Certified correlations of a spin-(½, 1, ½, 1) Heisenberg strip with four sites, two triangles and one square per cell

Each cell n ∈ ℤ has spins aₙ, bₙ, cₙ and dₙ of lengths ½, 1, ½ and 1 (ħ = 1), and

H = Σₙ [aₙ·bₙ + bₙ·cₙ + aₙ·cₙ + aₙ·dₙ + cₙ·dₙ + bₙ·aₙ₊₁ + cₙ·bₙ₊₁].

Bound the mean of O = bₙ·dₙ, averaged over n, in every ground state, and then other correlations.

Bounds, including those on probabilities, are rounded outwards (lower ones down, upper ones up). Widths and probabilities come from the printed bounds.

The spectrum of O runs from −2 to 1. A matrix-product state of bond dimension χ = 48 has energy at most U = −3.643 per cell. A ground state of H is a trial state for H + tΣₙO, so if that operator's energy is at least L(t), then t⟨O⟩ ≥ L(t) − U.

For t = 0.5, that operator is the sum of the translates of

K = a₂·b₂ + 0.66 b₁·c₁ + 0.34 b₂·c₂ + a₂·c₂ + a₂·d₂ + 0.68 c₁·d₁ + 0.32 c₂·d₂ + b₁·a₂ + c₁·b₂ + 0.16 b₁·d₁ + 0.34 b₂·d₂.

The lowest sectors of K begin at −3.306 for total spin ½, −3.3161 for 3/2 and −3.313 for 5/2. So ⟨O⟩ ≥ (−3.317 + 3.643)/0.5 ≥ 0.652.

Averaged over translations, any state's density matrix on the consecutive sites a₁, b₁, c₁, d₁, a₂, b₂, c₂, d₂, a₃ (written a₁…a₃) has equal marginals on its first and last five spins. Minimizing the energy over all such matrices, at round values of t picked with hindsight from the optimization below, gives:

t | L(t) | ⟨O⟩
−10 | −13.592 | ≤ 0.995
−5 | −8.607 | ≤ 0.993
−2 | −5.634 | ≤ 0.996
0.2 | −3.5207 | ≥ 0.611
0.5 | −3.270 | ≥ 0.746
1 | −3.630 | ≥ 0.013

With t optimized for each side, and shown rounded, the interval closes as follows. Each row rests on separate certificates, which are not printed. At infinite t, H drops out, which leaves a bound on O alone, such as an end of its spectrum. Widths are fractions of the operator's spectral range.

best cluster tried of each length, by L(0) | L(0) | best t (lower, upper) | ⟨O⟩ | width | time
a₁…b₂ | −4.039 | 0.5648, −∞ | 0.039 to 1 | 32% | 0.1 s
b₁…d₂ | −3.743 | 0.467, −12 | 0.710 to 0.998 | 9.6% | 0.3 s
b₁…a₃ | −3.718 | 0.478, −5.0 | 0.717 to 0.995 | 9.3% | 0.6 s
a₁…a₃ | −3.704 | 0.475, −3.7 | 0.757 to 0.993 | 7.9% | 3 s

Without any U, a₁…a₃ allows −2 to 1; with U = −2.74999 (χ = 1), −0.838 to 1; with U = −3.311 (χ = 2), 0.083 to 1; with U = −3.554 (χ = 4), 0.573 to 1.

The same method bounds other means. The last two columns, from the density matrix that gives L(0) and from the trial state, are uncertified.

operator | spectral range | proved on a₁…a₃ | width | at L(0) | trial state
aₙ·bₙ | 1.5 | −0.781 to −0.442 | 23% | −0.625 | −0.618
aₙ·cₙ | 1 | 0.136 to 0.25 | 11% | 0.220 | 0.209
aₙ·dₙ | 1.5 | −0.827 to −0.476 | 23% | −0.666 | −0.681
bₙ·aₙ₊₁ | 1.5 | −0.814 to −0.483 | 22% | −0.668 | −0.627
dₙ·aₙ₊₁ | 1.5 | −0.576 to −0.202 | 25% | −0.399 | −0.397
bₙ·dₙ | 3 | 0.757 to 0.993 | 7.9% | 0.924 | 0.941
cₙ·aₙ₊₁ | 1 | 0.160 to 0.247 | 8.7% | 0.217 | 0.216
dₙ·bₙ₊₁ | 3 | 0.650 to 1 | 12% | 0.953 | 0.855
dₙ·cₙ₊₁ | 1.5 | −0.812 to −0.040 | 51% | −0.625 | −0.345

These averages over n have consequences. The spins aₙ and bₙ add up to ½ with mean probability 62.8 to 85.4%. The term aₙ·cₙ has a positive mean energy, at least 0.136. The spins aₙ and dₙ add up to ½ with mean probability 65.0 to 88.5%. The spins bₙ and aₙ₊₁ add up to ½ with mean probability 65.5 to 87.6%.